Sum-rule bounds on the π polarizability of CH₂CHS

C₂H₃S is the planar all-trans zigzag CH₂–CH–S, numbered 1 to 3 in that order. Its chain bonds lie in the yz plane at ±30° to +y, with the even atoms towards +z, and all its angles are 120°. It has C1–C2 = 1.37, C2–S3 = 1.71 and C–H = 1.09 Å. Ĥ is the Coulomb Hamiltonian of 3 π electrons (28 more are frozen) in 3 orbitals: π₁² π₂¹ of Hartree–Fock (ROHF) in cc-pVDZ, and the virtual π combination closest to the STO-3G space. Its rounded integrals define a finite-basis problem, not the continuum one. Energies are in Eh, with totals counted from E(ROHF) = −474.968 Eh. The spin-averaged Fock levels are π₁ −0.429 (52% on C2), π₂ −0.178 (85% on S3) and π₃ 0.266 (49% on C1). Percentages are uncertified weights of orbitals on atoms and, below, of vectors in excitations i → a of the ROHF determinant (only the largest are listed).

ψ is the lowest of 8 ²A″ states (in Cs). An excited state n, at ω above it, has strength s = |⟨n|Y|ψ⟩|², where Y sums the electrons' coordinates. Bound α_yy = 2Σs/ω, and likewise α_zz, in atomic units, from the sums m_k = Σsωᵏ, which are expectation values in ψ, and a sharp floor under ω. Bounds are rounded outwards. Widths are taken from the printed bounds; other table entries, intermediate steps and diagnostics use unrounded values.

Y takes ψ into 7 excited ²A″ states, as 49% π₁ → π₂, 29% π₂ → π₃ and 20% π₁ → π₃. The lowest (55% π₁ → π₂) has ω ≥ Δ = 0.144. Both ψ and Δ come from an untimed diagonalization, and are then verified. The sums are m₀ = 2.74258, m₁ = 0.948773, m₂ = 0.361583 and m₃ = 0.149970. Putting every ω at Δ gives Unsöld's α_yy ≤ 2m₀/Δ = 5.4852/0.144 ≈ 38.1. The mean is a₁ = m₁/m₀ = 0.34594, so by convexity α_yy ≥ 5.4852/0.34594 ≈ 15.8. With the variance b₁² = m₂/m₀ − a₁² ≈ 0.01216, the worst case is a 2×2 matrix with elements a₁, b₁ and a* that has one level at Δ. That needs a* = 0.144 + 0.01216/(0.34594 − 0.144) ≈ 0.2042, so α_yy ≤ 5.4852/(0.34594 − 0.01216/0.2042) ≈ 19.2. From m₃ the true element is a₂ ≈ 0.3999, and 5.4852/(0.34594 − 0.01216/0.3999) ≈ 17.38 is a lower bound again. In general the sums through m_2k fix k Lanczos steps, and α_yy = 2m₀/(a₁ − b₁²/(a₂ − b₂²/…)). As the derivatives of 1/ω alternate in sign, this is too low when cut off after a_k (Gauss), and too high when closed by the a* that puts a pole at Δ (Radau):
k | a_k | b_k | a* | α_yy ≥ | ≤ | width/middle
1 | 0.3459 | 0.1103 | 0.2042 | 15.8 | 19.2 | 19%
2 | 0.3999 | 0.1705 | 0.2926 | 17.38 | 17.96 | 3.3%
3 | 0.4795 | 0.3164 | 0.6797 | 17.68 | 17.87 | 1.1%
4 | 0.7045 | 0.09967 | 0.5439 | 17.8573 | 17.8645 | 0.040%
5 | 0.6105 | 0.1043 | 0.3076 | 17.8636 | 17.8641 | 0.0028%

The 5 steps take 0.1 ms. At k = 2, Gauss puts the rounded strengths 1.697 at 0.259 and 1.046 at 0.486, and Radau 0.313 at 0.144, 2.003 at 0.331 and 0.427 at 0.563. The uncertified spectrum's main lines are 0.266 at 0.144 (55% π₁ → π₂), 1.78 at 0.311 (43% π₁ → π₂) and 0.419 at 0.488 (77% π₁ → π₃). Radau's pole at Δ gives 24% of its bound, and the real level 21% of α_yy. The upper side has 16% of the unrounded slack. The oscillator strengths sum to 2m₁ = 1.90, against 3 active electrons.

Z takes ψ into 7 excited ²A″ states, as 90% π₁ → π₃ and 8.7% π₁ → π₂. The lowest (55% π₁ → π₂) has ω ≥ Δ = 0.144. Here m₀ = 0.6536, so α_zz ≤ 1.307/0.144 ≈ 9.08, and then:
k | a_k | b_k | a* | α_zz ≥ | ≤ | width/middle
1 | 0.4954 | 0.08650 | 0.1653 | 2.63 | 2.91 | 10%
2 | 0.3347 | 0.2123 | 0.4101 | 2.762 | 2.829 | 2.4%
3 | 0.4509 | 0.1176 | 0.4821 | 2.8196 | 2.8255 | 0.21%

By each table's last row, the difference α_yy − α_zz lies in [15.0381, 15.0445], and its sign is settled at k = 1. At a frequency ν < 0.144, 2/ω becomes 1/(ω − ν) + 1/(ω + ν). At k = 5, the ν² coefficient of α_yy lies in [305.65, 305.91], and α_yy(ν) in:
ν | k = 1 | k = 2 | k = 5
0.043 | [16.1, 20.2] | [17.78, 18.60] | [18.4649, 18.4661]
0.086 | [16.9, 24.5] | [19.1, 21.3] | [20.9163, 20.9244]
0.13 | [18.4, 58.9] | [22.1, 39.4] | [36.14, 36.59]

Changing C1–C2 from 1.37 Å, with new orbitals:
C1–C2 | Δ | m₀ | a₁ | b₁ | α_yy at k = 1 | at k = 5
1.20 Å | 0.200 | 2.246 | 0.4212 | 0.133 | [10.6, 12.6] | [12.0254, 12.0256]
1.50 Å | 0.114 | 3.132 | 0.3055 | 0.0968 | [20.4, 25.3] | [23.0483, 23.0492]

So α_yy rises at each step from 1.20 Å to 1.50 Å.